An exotic atom with one τ⁻, one K⁻ and one π⁻ around a charge 4

One τ⁻, one K⁻ and one π⁻, with masses rounded to 13, 7/2 and 1, move in the continuum around a fixed point charge, with Coulomb forces alone: H = Σ (pᵢ²/(2mᵢ) − 4/rᵢ) + Σ 1/rᵢⱼ. Bound the lowest energy E.

Final and intermediate bounds are rounded outwards (lower ones down, upper ones up). Gaps come from the printed bounds.

1. No repulsion. The 1s orbitals have exponents 52, 14 and 4 and energies −104, −28 and −8, so E ≥ −104 − 28 − 8 = −140.

2. Pair projections. By Cauchy–Schwarz, 1/rᵢⱼ is at least 1/⟨rᵢⱼ⟩ times the projector on both being in 1s. For 1s exponents a and b, ⟨r⟩ = 3/(2a) + 3/(2b) − (3a² + 7ab + 3b²)/(2(a + b)³). With lengths in units of 1/4:
τ⁻K⁻: ⟨r⟩ = 3/26 + 3/7 − (3·13² + 7·13·(7/2) + 3·(7/2)²)/(2·(33/2)³) ≤ 0.4480, and 4/0.4480 ≥ 8.928
τ⁻π⁻: ⟨r⟩ = 3/26 + 3/2 − (3·13² + 7·13 + 3·1²)/(2·14³) ≤ 1.506, and 4/1.506 ≥ 2.656
K⁻π⁻: ⟨r⟩ = 3/7 + 3/2 − (3·(7/2)² + 7·(7/2) + 3·1²)/(2·(9/2)³) ≤ 1.577, and 4/1.577 ≥ 2.536
Leaving 1s costs at least 78 for τ⁻, 21 for K⁻ and 6 for π⁻. The projectors commute, so it's enough to list the extra energy by how many of each species stay in 1s:
(1, 1, 1): 8.928 + 2.656 + 2.536 = 14.12
(1, 1, 0): 6 + 8.928 = 14.928
(1, 0, 1): 21 + 2.656 = 23.656
(0, 1, 1): 78 + 2.536 = 80.536
In all other cases the excitations alone cost more than the first row. The least is at (1, 1, 1), so E ≥ −140 + 14.12 = −125.88.

3. A trial state. The orbital e^(−ar) has ⟨p²⟩ = a² and ⟨1/r⟩ = a, and repels e^(−br) by ab(a² + 3ab + b²)/(a + b)³. Use e^(−52r) for τ⁻, e^(−11r) for K⁻ and e^(−2r) for π⁻.
τ⁻: 52²/26 − 4·52 = −104
K⁻: 11²/7 − 4·11 ≤ −26.71
π⁻: 2²/2 − 4·2 = −6
τ⁻K⁻: ⟨1/r⟩ = 52·11·(52² + 3·52·11 + 11²)/63³ ≤ 10.388
τ⁻π⁻: ⟨1/r⟩ = 52·2·(52² + 3·52·2 + 2²)/54³ ≤ 1.995
K⁻π⁻: ⟨1/r⟩ = 11·2·(11² + 3·11·2 + 2²)/13³ ≤ 1.913
E ≤ −104 − 26.71 − 6 + 10.388 + 1.995 + 1.913 ≤ −122.41.

Result: −125.88 ≤ E ≤ −122.41. The gap is 19.7% of the trial energy's rise above step 1, 17.59. The trial orbitals correspond to charges of about 4.00 for τ⁻, 3.14 for K⁻ and 2.00 for π⁻.

Second case. One τ⁻, one K⁻ and one π⁻, with masses rounded to 13, 7/2 and 1, move in the continuum around a fixed point charge, with Coulomb forces alone: H = Σ (pᵢ²/(2mᵢ) − 12/rᵢ) + Σ 1/rᵢⱼ.

1. No repulsion. The 1s orbitals have exponents 156, 42 and 12 and energies −936, −252 and −72, so E ≥ −936 − 252 − 72 = −1260.

2. Pair projections. With lengths in units of 1/12:
τ⁻K⁻: ⟨r⟩ = 3/26 + 3/7 − (3·13² + 7·13·(7/2) + 3·(7/2)²)/(2·(33/2)³) ≤ 0.4480, and 12/0.4480 ≥ 26.785
τ⁻π⁻: ⟨r⟩ = 3/26 + 3/2 − (3·13² + 7·13 + 3·1²)/(2·14³) ≤ 1.506, and 12/1.506 ≥ 7.968
K⁻π⁻: ⟨r⟩ = 3/7 + 3/2 − (3·(7/2)² + 7·(7/2) + 3·1²)/(2·(9/2)³) ≤ 1.577, and 12/1.577 ≥ 7.609
Leaving 1s costs at least 702 for τ⁻, 189 for K⁻ and 54 for π⁻.
(1, 1, 1): 26.785 + 7.968 + 7.609 = 42.362
(1, 1, 0): 54 + 26.785 = 80.785
(1, 0, 1): 189 + 7.968 = 196.968
(0, 1, 1): 702 + 7.609 = 709.609
In all other cases the excitations alone cost more than the first row. The least is at (1, 1, 1), so E ≥ −1260 + 42.362 ≥ −1217.64.

3. A trial state. Use e^(−156r) for τ⁻, e^(−39r) for K⁻ and e^(−10r) for π⁻.
τ⁻: 156²/26 − 12·156 = −936
K⁻: 39²/7 − 12·39 ≤ −250.71
π⁻: 10²/2 − 12·10 = −70
τ⁻K⁻: ⟨1/r⟩ = 156·39·(156² + 3·156·39 + 39²)/195³ = 36.192
τ⁻π⁻: ⟨1/r⟩ = 156·10·(156² + 3·156·10 + 10²)/166³ ≤ 9.930
K⁻π⁻: ⟨1/r⟩ = 39·10·(39² + 3·39·10 + 10²)/49³ ≤ 9.253
E ≤ −936 − 250.71 − 70 + 36.192 + 9.930 + 9.253 ≤ −1201.33.

Result: −1217.64 ≤ E ≤ −1201.33. The gap is 27.8% of the trial energy's rise above step 1, 58.67. The trial orbitals correspond to charges of about 12.0 for τ⁻, 11.1 for K⁻ and 10.0 for π⁻. Each particle outside 1s adds at least 38.4 in step 2, where (1, 1, 0) is the cheapest of all cases, so their mean number in the ground state is at most 16.31/38.4 ≤ 0.43.